Choosing moments to bound the energy of isobenzofuran in the Hubbard model

The molecule is C₈H₆O, with the SMILES c1ccc2cocc2c1. Its nine heavy atoms, numbered in that order, have one π orbital each, and the 10 bonds are 1–2–…–9, 1–9 and 4–8. The Hamiltonian is H = −t Σ hᵢⱼ + Σ εᵢnᵢ + U Σ nᵢ↑nᵢ↓, where hᵢⱼ = Σσ (c†ᵢσ cⱼσ + h.c.) hops along a bond. Here t = 1 and U = 4, so energies are in units of t. The site energy εᵢ is −4 on oxygen 6, and 0 elsewhere.

E₀ is the lowest energy of this finite lattice model with 10 π electrons. Which of 10 families of constraints raise a lower bound on it most cheaply?

Bounds are rounded outwards (lower ones down, upper ones up), and in the table of candidates, shares between 1.5% and 2% are rounded down. Unless stated otherwise, gaps and percentages come from the printed numbers.

The Hückel levels are −4.480, −2.124, −1.218, −1.194, −0.295, 0.537, 1.285, 1.295 and 2.194, so 10 free electrons close a shell below a gap of 0.832, at a total of −18.62. With the interaction, the best determinant found, which breaks spin symmetry with |n↑ − n↓| up to 0.81, gives E₀ ≤ −8.2409, and a Lanczos vector of spin 0 over 15,876 determinants gives E₀ ≤ −9.2208. Their difference, 0.9799, serves as the correlation energy.

A ground state makes the matrix ⟨A†B⟩ positive semidefinite for A, B in any list of operators, and has ⟨A†(Σnᵢ − 10)⟩ = 0, so the least ⟨H⟩ under these conditions is a lower bound. The first list has 1, cᵢσ, nᵢ, nᵢ↑nᵢ↓, cᵢ↑cᵢ↓, the spins Sᵢ and their adjoints. Averaging over spin rotations and the symmetry (1↔2, 3↔9, 4↔8, 5↔7) leaves 146 unknown moments, and the bound is −14.6205. No state has the optimal moments found. They make atom 3 empty, single and double with probabilities p₀ = 0.000, p₁ = 0.997 and p₂ = 0.003, for which Cauchy–Schwarz limits √(⟨h₂₃⟩² + ⟨h₃₄⟩²) to √(8p₁)(√p₀ + √p₂) = 0.15, yet they have √(1.524² + 0.995²) = 1.82.

At atom 4 the equations of motion are
  [c₄↑, H] = −c₃↑ − c₅↑ − c₈↑ + 4n₄↓c₄↑,
  [n₄↓c₄↑, H] = 4n₄↓c₄↑ − (n₄↓c₃↑ − S⁻₄c₃↓ + c†₃↓c₄↑c₄↓) − (n₄↓c₅↑ − S⁻₄c₅↓ + c†₅↓c₄↑c₄↓) − (n₄↓c₈↑ − S⁻₄c₈↓ + c†₈↓c₄↑c₄↓).
They suggest some of these 10 candidates, each taken together with adjoints, spin-rotated images and i ↔ j:
- Hubbard operators: nᵢ↓cᵢ↑ on the 9 atoms
- bond hops: c†ᵢσ cⱼσ′ on the 10 bonds
- spin-dressed electrons: Sᶻᵢcⱼ↑ + S⁻ᵢcⱼ↓ on the 10 bonds
- pair-dressed holes: c†ⱼ↓cᵢ↑cᵢ↓ on the 10 bonds
- assisted hops: Σσ (nᵢ,−σ − ½)c†ᵢσ cⱼσ on the 10 bonds
- spin-dressed Hubbard operators: Sᶻᵢ(nⱼ↓ − ½)cⱼ↑ + S⁻ᵢ(nⱼ↑ − ½)cⱼ↓ on the 10 bonds
- distant spin dressings: Sᶻᵢcₖ↑ + S⁻ᵢcₖ↓ on the 13 pairs i, k two bonds apart
- distant charge dressings: nᵢcₖ↑ on the 13 pairs i, k two bonds apart
- two-site density matrices: ρ ⪰ 0 on the 10 bonds
- three-site density matrices: ρ ⪰ 0 on the 13 connected triples

Each round tries every candidate left. The table gives the share of the remaining gap that it closes, and in brackets the moments that it adds. Of those that close at least 2% and a third of the round's largest share, the best per added moment is kept. A row ends when its family is kept. We stop after six rounds. Figures for sets whose bounds aren't printed use unrounded values.

candidate | round 1 | round 2 | round 3 | round 4 | round 5 | round 6
Hubbard operators | 86% (56) | 79% (40)
bond hops | 80% (211) | 70% (201) | 5% (201) | 12% (181) | 1.7% (181) | 2% (150)
spin-dressed electrons | 0% (174) | 39% (158) | 57% (228)
pair-dressed holes | 47% (162) | 25% (152) | 6% (222) | 6% (356) | 9% (497) | 7% (643)
assisted hops | 42% (364) | 33% (348) | 4% (341) | <0.1% (341) | 0% (328) | 0.2% (315)
spin-dressed Hubbard operators | 0% (200) | 14% (184) | 34% (228) | 40% (330)
distant spin dressings | 0% (260) | 17% (260) | 23% (319) | 44% (495) | 48% (681)
distant charge dressings | 5% (254) | 7% (254) | 3% (313) | 4% (517) | 6% (668) | 7% (835)
two-site density matrices | 33% (16)
three-site density matrices | 75% (486) | 63% (470) | 24% (450) | 26% (377) | 20% (330) | 13% (278)

round | added | moments | largest block | seconds for the kept set | E₀ ≥ | gap/correlation energy
1 | two-site density matrices | 162 | 10 | 0.1 | −12.8136 | 367%
2 | Hubbard operators | 202 | 10 | 0.1 | −9.9869 | 78%
3 | spin-dressed electrons | 430 | 20 | 0.3 | −9.5532 | 34%
4 | spin-dressed Hubbard operators | 760 | 30 | 0.8 | −9.4193 | 20%
5 | distant spin dressings | 1441 | 43 | 3.5 | −9.3236 | 10%
6 | three-site density matrices | 1719 | 43 | 6.1 | −9.3104 | 9.1%

The spin-dressed electrons work together with the two-site density matrices: they raise the bound by under 0.001 in round 1, but by 1.398 in round 2. Once the Hubbard operators are in, the gain from bond hops falls from 2.506 to 0.036. Leaving one family out of the final set multiplies its gap by 1.00 (two-site density matrices), 3.7 (Hubbard operators), 2.3 (spin-dressed electrons), 1.95 (spin-dressed Hubbard operators), 1.77 (distant spin dressings) and 1.15 (three-site density matrices).

Here are some uncertified moments of the optima found, beside the symmetry-averaged trial state's. Some spin correlations are left out.

moment | round 1 | round 2 | round 6 | trial state
⟨n₁⟩ | 1.000 | 1.016 | 1.008 | 1.008
⟨n₃⟩ | 1.005 | 1.016 | 1.009 | 1.008
⟨n₄⟩ | 1.013 | 1.031 | 1.034 | 1.035
⟨n₅⟩ | 1.054 | 1.025 | 1.033 | 1.033
⟨n₆⟩ | 1.857 | 1.825 | 1.831 | 1.834
⟨n₁↑n₁↓⟩ | 0.063 | 0.105 | 0.111 | 0.112
⟨n₃↑n₃↓⟩ | 0.064 | 0.097 | 0.110 | 0.109
⟨n₄↑n₄↓⟩ | 0.060 | 0.137 | 0.151 | 0.153
⟨n₅↑n₅↓⟩ | 0.088 | 0.084 | 0.116 | 0.119
⟨n₆↑n₆↓⟩ | 0.858 | 0.826 | 0.835 | 0.837
⟨h₁₂⟩ | 1.330 | 1.040 | 0.893 | 0.863
⟨h₁₉⟩ | 1.310 | 1.103 | 1.180 | 1.201
⟨h₃₄⟩ | 1.228 | 0.926 | 0.835 | 0.780
⟨h₄₅⟩ | 1.116 | 1.076 | 1.119 | 1.141
⟨h₄₈⟩ | 1.025 | 0.844 | 0.801 | 0.813
⟨S₁·S₂⟩ | – | – | −0.251 | −0.228
⟨S₁·S₉⟩ | – | – | −0.422 | −0.427
⟨S₃·S₄⟩ | – | – | −0.206 | −0.173
⟨S₄·S₅⟩ | – | – | −0.349 | −0.357

The mean occupations per one-electron orbital, each rounded on its own, are:

level | round 1 | round 2 | round 6 | trial state
−4.480 | 2.000 | 1.992 | 1.985 | 1.984
−2.124 | 1.989 | 1.928 | 1.873 | 1.865
−1.218 | 1.989 | 1.790 | 1.788 | 1.788
−1.194 | 1.992 | 1.791 | 1.782 | 1.771
−0.295 | 1.955 | 1.419 | 1.577 | 1.607
0.537 | 0.014 | 0.544 | 0.420 | 0.394
1.285 | 0.008 | 0.218 | 0.217 | 0.230
1.295 | 0.029 | 0.224 | 0.224 | 0.221
2.194 | 0.024 | 0.094 | 0.134 | 0.140

With the multipliers checked in interval arithmetic, the families kept give −9.3104 ≤ E₀ ≤ −9.2208.